A particle in a polyiamond of 35 triangles

·· ·· ▲A ▼B ▲C ▼D ·· ·· ·· ··
▼E ▲F ▼G ▲H ▼I ▲J ▼K ▲L ·· ··
▲M ▼N ▲O ▼P ▲Q ▼R ▲S ▼T ▲U ··
▼V ▲W ▼X ▲Y ▼Z ▲a ▼b ▲c ▼d ▲e
▲f ▼g ▲h ·· ·· ▼i ·· ·· ·· ··

These equilateral triangles of side 1 are joined along their common edges. Bound the lowest eigenvalue λ₁ of the continuum −∇² with hard walls. Is the uncorrected Crouzeix–Raviart level a lower bound?

Bounds are rounded outwards (lower ones down, upper ones up), and the tabulated levels μ are rounded down. Gaps and percentages come from the printed numbers.

The area is 35√3/4, so Faber–Krahn gives λ₁ ≥ 1.198. Along the three lattice directions, chord lengths ℓ are at most (5, 5, 4) in P; (5, 4, 4) in H and I; (4, 4, 4) in G. Each chord costs at least π²/ℓ², |∇ψ|² is 2/3 of the three squared derivatives' sum, and no triangle, listed or not, has a smaller Σ1/ℓ² than the first, so λ₁ ≥ (2π²/3)(1/25 + 1/25 + 1/16) ≥ 0.9376.

Crouzeix–Raviart functions are linear on each triangle and match only at edge midpoints. Their lowest level μ obeys μu = 16u − 4s, where s sums u over the other edges of an edge's two triangles. By Collatz–Wielandt, the largest s/u for any positive u on the 42 inner edges bounds μ from below:

edge | u | s | s/u ≤
AB | 18 | 39 + 26 = 65 | 3.612
AG | 39 | 18 + 52 + 72 = 142 | 3.642
BC | 26 | 18 + 22 + 54 = 94 | 3.616
CD | 22 | 26 + 54 = 80 | 3.637
CI | 54 | 26 + 22 + 79 + 70 = 197 | 3.649
EF | 28 | 52 + 50 = 102 | 3.643
FG | 52 | 39 + 28 + 50 + 72 = 189 | 3.635
FN | 50 | 28 + 52 + 37 + 66 = 183 | 3.660
GH | 72 | 39 + 52 + 79 + 92 = 262 | 3.639
HI | 79 | 54 + 72 + 92 + 70 = 288 | 3.646
HP | 92 | 72 + 79 + 88 + 96 = 335 | 3.642
IJ | 70 | 54 + 79 + 46 + 77 = 256 | 3.658
JK | 46 | 70 + 77 + 20 = 167 | 3.631
JR | 77 | 70 + 46 + 90 + 75 = 281 | 3.650
KL | 20 | 46 + 26 = 72 | 3.600
LT | 26 | 20 + 50 + 25 = 95 | 3.654
MN | 37 | 50 + 17 + 66 = 133 | 3.595
MV | 17 | 37 + 23 = 60 | 3.530
NO | 66 | 50 + 37 + 88 + 66 = 241 | 3.652
OP | 88 | 92 + 66 + 66 + 96 = 320 | 3.637
OX | 66 | 66 + 88 + 43 + 44 = 241 | 3.652
PQ | 96 | 92 + 88 + 90 + 81 = 351 | 3.657
QR | 90 | 77 + 96 + 81 + 75 = 329 | 3.656
QZ | 81 | 96 + 90 + 50 + 58 = 294 | 3.630
RS | 75 | 77 + 90 + 50 + 57 = 274 | 3.654
ST | 50 | 26 + 75 + 57 + 25 = 183 | 3.660
Sb | 57 | 75 + 50 + 49 + 34 = 208 | 3.650
TU | 25 | 26 + 50 + 14 = 90 | 3.600
Ud | 14 | 25 + 16 + 9 = 50 | 3.572
VW | 23 | 17 + 43 + 23 = 83 | 3.609
WX | 43 | 66 + 23 + 23 + 44 = 156 | 3.628
Wg | 23 | 23 + 43 + 9 + 9 = 84 | 3.653
XY | 44 | 66 + 43 + 50 = 159 | 3.614
YZ | 50 | 81 + 44 + 58 = 183 | 3.660
Za | 58 | 81 + 50 + 49 + 30 = 210 | 3.621
ab | 49 | 57 + 58 + 30 + 34 = 179 | 3.654
ai | 30 | 58 + 49 = 107 | 3.567
bc | 34 | 57 + 49 + 16 = 122 | 3.589
cd | 16 | 14 + 34 + 9 = 57 | 3.563
de | 9 | 14 + 16 = 30 | 3.334
fg | 9 | 23 + 9 = 32 | 3.556
gh | 9 | 23 + 9 = 32 | 3.556

So μ ≥ 16 − 4×183/50 = 34/25, from FN, ST and YZ. Liu's bound 1/λ₁ ≤ 1/μ + (0.1893h)² allows for what such functions miss on triangles of side h. With h = 1 it gives λ₁ ≥ 1.296. From above, take a continuous piecewise linear ψ with these values on the lattice with h = 1/2, where dots lie on the wall:

             ·   ·   ·   ·   ·
           ·   4   4   2   ·
 ·   ·   ·   6   9   8   ·   ·   ·
   ·   3   8  13  15  12   8   5   ·
     ·   8  14  18  18  15  11   6   ·
   ·   6  12  17  19  18  15  10   5   ·
 ·   3   8  13  15  16  14  11   7   3   ·
   ·   4   6   8   9   9   8   5   3   1   ·
     ·   2   ·   ·   ·   3   ·   ·   ·   ·   ·
   ·   0   0   ·       ·   ·
 ·   ·   ·   ·   ·       ·

With Σψ² = 5199 and Σψψ′ = 13955 over neighbouring pairs, λ₁ ≤ 32(15597 − 13955)/(15597 + 13955) ≤ 1.779. On finer meshes, the same two methods give:

h | edges | μ | lower | upper | gap/upper | time
1/2 | 189 | 1.565 | 1.543 | 1.769 | 13% | 20 ms
1/4 | 798 | 1.6172366 | 1.6114 | 1.6899 | 4.6% | 40 ms
1/8 | 3276 | 1.6369 | 1.6354 | 1.6642 | 1.7% | 0.1 s
1/16 | 13272 | 1.6446 | 1.6442 | 1.6552 | 0.66% | 1.3 s (also bounding λ₂ to λ₅)

Given λ₂ ≥ 3.3 from the last mesh, Lehmann–Goerisch with 3013 quartic functions narrows this to 1.649632 ≤ λ₁ ≤ 1.649678.

At h = 1, μ ≈ 1.431. With λ₁ ≈ 1.6497, and from h = 1 to 1/16, μ/λ₁ − 1 is −13%, −5.1%, −2.0%, −0.78% and −0.31%. So μ isn't seen to exceed λ₁ on these meshes, though only Liu's term guarantees a bound. That term accounts for 21% of the slack at h = 1/2 and 7.3% at 1/16.